Contact forces on a line: energy bounds for AABB and AAABB with masses 1 : 2

Particles on a continuous line, at zero total momentum, have H = Σpᵢ²/2mᵢ − Σgᵢⱼ δ(xᵢ − xⱼ), with ħ = 1, masses m_A = 1 and m_B = 2, and couplings g_AA = 3, g_AB = 4 and g_BB = 0. Like particles are bosons. Bound the bottom E of the spectrum of AABB and AAABB, and test its stability.

Bounds given as decimals are rounded outwards (lower ones down, upper ones up), and decimal values of ε down. Percentages come from the printed numbers.

Pairs. If the kinetic energy is shared out as Σaᵢⱼpᵢⱼ², with pᵢⱼ conjugate to xᵢ − xⱼ, each attractive pair contributes at least −g²/4a. With μ the reduced mass, the naive a = 1/[2μ(N − 1)], for N particles, drops the pairs' overall motion, and Hall and Post's a = (mᵢ + mⱼ)/(2μΣm) does not. Their optimized version also mixes spectators' momenta into each pᵢⱼ (particles are numbered alphabetically). Percentages are gaps to the best upper bound, relative to its size.
For AABB, the attractive pairs AA and AB get a = (1/3, 1/4) and E ≥ −27/4 + 4 × (−16) = −283/4 (104%), or a = (1/3, 3/8) and E ≥ −27/4 + 4 × (−32/3) = −593/12 (43%). With p₁₂ = (p₁ − p₂)/2 and p₁₃ = (p₁ − p₃)/2 − (1/12)p₂ + (1/54)p₄, the shares can be a = (0.36725, 0.46487), rounded down, and E ≥ −40.55 (17%).
For AAABB, the attractive pairs AA and AB get a = (1/4, 3/16) and E ≥ 3 × (−9) + 6 × (−64/3) = −155 (120%), or a = (2/7, 9/28) and E ≥ 3 × (−63/8) + 6 × (−112/9) = −2359/24 (40%). With p₁₂ = (p₁ − p₂)/2 and p₁₄ = (p₁ − p₄)/2 − (23/224)(p₂ + p₃) − (3/112)p₅, the shares can be a = (0.30658, 0.37175), rounded down, and E ≥ −86.58 (23%).

Orderings. Cut space into the orderings of the particles, and split each contact's g into shares y and y′ for the two orderings that meet there. In one ordering, give the particles numbers u that step up by y from left to right. Completing the squares |∂ᵢΨ + 2mᵢuᵢΨ|², with Σmu shifted to 0, absorbs those shares and leaves the energy ε = −2[Σmu² − (Σmu)²/Σm], so E ≥ min ε. One choice is y = g/2. Another is Barta's, 2mᵢuᵢ = −∂ᵢ ln ψ for ψ = exp(−Σκᵢⱼ|xᵢ − xⱼ|) with κ = μg, and then ε is ψ's local energy. Mirror images are counted together.
For AABB, κ = 3/2 (AA), 8/3 (AB) and 0 (BB).
ordering | ε for y = g/2 | 2mu from ψ | its ε
AABB | −269/12 | −41/6, −23/6, 16/3, 16/3 | −539/12
ABAB | −176/3 | −41/6, 0, 3/2, 16/3 | −379/12
ABBA | −16 | −41/6, 0, 0, 41/6 | −1681/36
BAAB | −251/4 | −16/3, −3/2, 3/2, 16/3 | −593/36
Halving is limited by BAAB, where u = (0, 2, 7/2, 11/2) and E ≥ −2[307/4 − (33/2)²/6] = −251/4 (81%). Barta's choice is limited by ABBA, and gives E ≥ −1681/36 (35%).
For AAABB, κ = 3/2 (AA), 8/3 (AB) and 0 (BB).
ordering | ε for y = g/2 | 2mu from ψ | its ε
AAABB | −51 | −25/3, −16/3, −7/3, 8, 8 | −251/3
AABAB | −691/7 | −25/3, −16/3, 8/3, 3, 8 | −641/9
AABBA | −37 | −25/3, −16/3, 8/3, 8/3, 25/3 | −785/9
ABAAB | −710/7 | −25/3, −8/3, 0, 3, 8 | −57
ABABA | −96 | −25/3, −8/3, 0, 8/3, 25/3 | −73
BAAAB | −107 | −8, −3, 0, 3, 8 | −41
Halving is limited by BAAAB, where u = (0, 2, 7/2, 5, 7) and E ≥ −2[557/4 − (49/2)²/7] = −107 (52%). Barta's choice is limited by AABBA, and gives E ≥ −785/9 (24%).

Best shares. Maximizing min ε, with y + y′ ≥ g at each contact, is a convex problem, whose solution is rounded here. The last column compares its multipliers with the orderings' probabilities in the best one-term trial state, each rounded so that they add up to 1. For AABB:
ordering | y | ε | probability
AABB | 1.5, 2.77, 0 | −35.30 | 0.312 / 0.278
ABAB | 2.72, 1.23, 1.03 | −35.20 | 0.346 / 0.361
ABBA | 2.97, 0, 2.97 | −35.29 | 0.205 / 0.181
BAAB | 1.28, 1.5, 1.28 | −35.22 | 0.137 / 0.180
So E ≥ −35.30, and with six decimals in y, E ≥ −35.25 (1.8%, 0.05 s).
For AAABB:
ordering | y | ε | probability
AAABB | 1.5, 1.5, 2.75, 0 | −70.93 | 0.166 / 0.156
AABAB | 1.5, 2.7, 1.25, 0.9 | −70.96 | 0.197 / 0.195
AABBA | 1.5, 2.95, 0, 3.1 | −70.95 | 0.248 / 0.224
ABAAB | 2.72, 1.3, 1.5, 1.11 | −70.83 | 0.192 / 0.211
ABABA | 2.89, 1.05, 1.05, 2.89 | −70.92 | 0.127 / 0.122
BAAAB | 1.28, 1.5, 1.5, 1.28 | −70.83 | 0.070 / 0.092
So E ≥ −70.96, and with six decimals in y, E ≥ −70.91 (0.78%, 0.03 s).

Upper bounds. The state exp(−Σ c × gap between neighbours) is continuous if each rate c depends only on the two groups that the gap separates, and an ordering then has weight Π1/c, as does its mirror image.
For AABB, ψ has c = 41/6 (A|ABB), 16/3 (B|AAB), 32/3 (AA|BB) and 41/6 (AB|AB), and the weighted mean of its ε gives E ≤ −33.36. Rates (6.4, 6.4, 10, 7.7) give −34.37, and a sum of six such terms gives −34.64 (0.6 s).
For AAABB, ψ has c = 25/3 (A|AABB), 8 (B|AAAB), 41/3 (AA|ABB), 11 (AB|AAB) and 16 (BB|AAA), and the weighted mean of its ε gives E ≤ −68.83. Rates (8, 9.2, 13, 12, 15) give −70.01, and a sum of six such terms gives −70.36 (2.1 s).

Result. The same method bounds the fragments, whose energies are the break-up thresholds. For AABB, −35.25 ≤ E ≤ −34.64. The thresholds obey E(AAB) ≥ −16.83, E(ABB) ≥ −12.23, E(AB) + E(AB) ≥ −10.67 and E(BB) + E(AA) ≥ −2.25, so AABB is stable by at least 17. For AAABB, −70.91 ≤ E ≤ −70.36. The thresholds obey E(AAAB) ≥ −36.72, E(AABB) ≥ −35.25, E(AAB) + E(AB) ≥ −22.16 and E(ABB) + E(AA) ≥ −14.48, and the rest are no lower than the last, so AAABB is stable by at least 33.